Enclosing the natural occupation numbers of ScF₂

ScF₂ lies in the yz plane, with z pointing from Sc along the bisector of its two equal bonds. It has Sc–F = 1.81 Å and ∠FScF = 118°. Ĥ is the Coulomb Hamiltonian of 17 electrons (22 more are frozen) in 11 orbitals: 7a₁² 4b₂² 8a₁² 5b₂² 1a₂² 9a₁² 3b₁² 6b₂² 10a₁¹ of Hartree–Fock (ROHF) in def2-TZVP, and the lowest 2 of the 5 virtual combinations closest to the MINAO space. Its rounded integrals define a finite-basis problem, not the continuum one. Energies are in mEh, with totals counted from E(ROHF) = −958.881 Eh. The spin-averaged Fock levels are 7a₁ −1500 (82% on F), 4b₂ −1471 (77% on F), 8a₁ −644 (92% on F), 5b₂ −633 (91% on F), 1a₂ −617, 9a₁ −617, 3b₁ −611 (97% on F), 6b₂ −603 (99% on F), 10a₁ −112 (98% on Sc), 4b₁ 112 (98% on Sc) and 11a₁ 118 (97% on Sc). Percentages are uncertified weights of orbitals on sets of like atoms and, below, of vectors in excitations i → a of the ROHF determinant (only the largest are listed).

ψ is the lowest of 1391 ²A₁ states (in C₂v), and n₁ ≥ … ≥ n₁₁ are the eigenvalues of its spin-summed one-electron density matrix. Given sharp floors L under its energy and β under the next level, bound them from the energies E and occupations of trial states φ: configuration interaction truncated by excitation rank. Bounds are rounded outwards. Widths are taken from the printed bounds; other table entries, intermediate steps and diagnostics use unrounded values.

As an exception, sums of occupations come from their rounded bounds. The margin (±) from Weyl's inequality is rounded up.

The second ²A₁ level (99.7% 10a₁ → 11a₁), rounded down, is β = 63. A verified Cholesky factorization of Ĥ − β plus a rank-one term proves that only ψ lies below it (this step needs the whole matrix, and is not timed below). A converged Temple bound gives L ≈ −0.907. By Eckart, the angle between φ and ψ has sin²θ ≤ (E − L)/(β − L). Half of any orbital's occupation is a probability, sin²α, and no measurement separates two states by more than their angle, so α moves by at most θ. By min–max this holds for each n_k.

CISDT lies 6.1482×10⁻⁵ above L, so θ ≤ arcsin √(6.1482×10⁻⁵/63.907) < 0.0009811. Its n₁₀ = 0.000592 has α = 0.0172, so ψ's lies between 2 sin²(0.0172 − θ) and 2 sin²(0.0172 + θ), in [0.00052, 0.00067]. Its n₈ = 1.999612 has α = 1.5569, so ψ's lies between 2 sin²(1.5569 − θ) and 2 sin²(1.5569 + θ), in [1.99955, 1.99967]. Weyl's inequality with the trace distance gives only n₁₀ = 0.0006 ± 0.00197, which does not even prove it positive. The last column divides by the uncertified true n₁₀ = 0.000593.
φ | dimension | ms to find φ | E − L | θ ≤ | true θ (uncertified) | n₈ of φ | of ψ | n₁₀ of φ | of ψ | width/n₁₀
ROHF | 1 | <0.1 | 0.907 | 0.120 | 0.025 | 2 | [1.971, 2] | 0 | [0, 0.029] | 49
CIS | 13 | 0.2 | 0.892 | 0.119 | 0.025 | 2.0000 | [1.970, 2] | 2×10⁻⁵ | [0, 0.030] | 51
CISD | 123 | 0.8 | 0.0160 | 0.0159 | 0.0023 | 1.9996 | [1.9982, 2] | 0.0006 | [0, 0.0022] | 3.7
CISDT | 534 | 18 | 6.15×10⁻⁵ | 0.000982 | 0.00011 | 1.9996 | [1.99955, 1.99967] | 0.0006 | [0.00052, 0.00067] | 0.25

With CISDT's θ ≤ 0.000982:
occupation | φ's natural orbital | in φ | α | in ψ
n₁ | 41% 5b₂ | 2.00000 | 1.56962 | [1.999990, 2]
n₂ | 76% 4b₂ | 1.99999 | 1.56909 | [1.999985, 1.999999]
n₃ | 76% 8a₁ | 1.99998 | 1.56787 | [1.999969, 1.999993]
n₄ | 67% 7a₁ | 1.99993 | 1.56468 | [1.999899, 1.999948]
n₅ | 100% 1a₂ | 1.99985 | 1.56207 | [1.999811, 1.999880]
n₆ | 53% 5b₂ | 1.99984 | 1.56181 | [1.999801, 1.999872]
n₇ | 100% 3b₁ | 1.99969 | 1.55845 | [1.999644, 1.999742]
n₈ | 89% 9a₁ | 1.99961 | 1.55686 | [1.99955, 1.99967]
n₉ | 100% 10a₁ | 0.99999 | 0.78539 | [0.9980, 1.0020]
n₁₀ | 100% 11a₁ | 0.00059 | 0.01721 | [0.00052, 0.00067]
n₁₁ | 100% 4b₁ | 0.00052 | 0.01620 | [0.00046, 0.00060]

The weak occupations, from n₁₀ on, add up to [0.00098, 0.00127], while 17 less the others gives [0.0000, 0.0034]. Between 0.02 and 1.98, a common rule for choosing active orbitals, lies n₉, and provably no others. Lowering L by 0.1 would widen n₁₀ to [0, 0.0065], by 1 to [0, 0.040] and by 10 to [0, 0.295].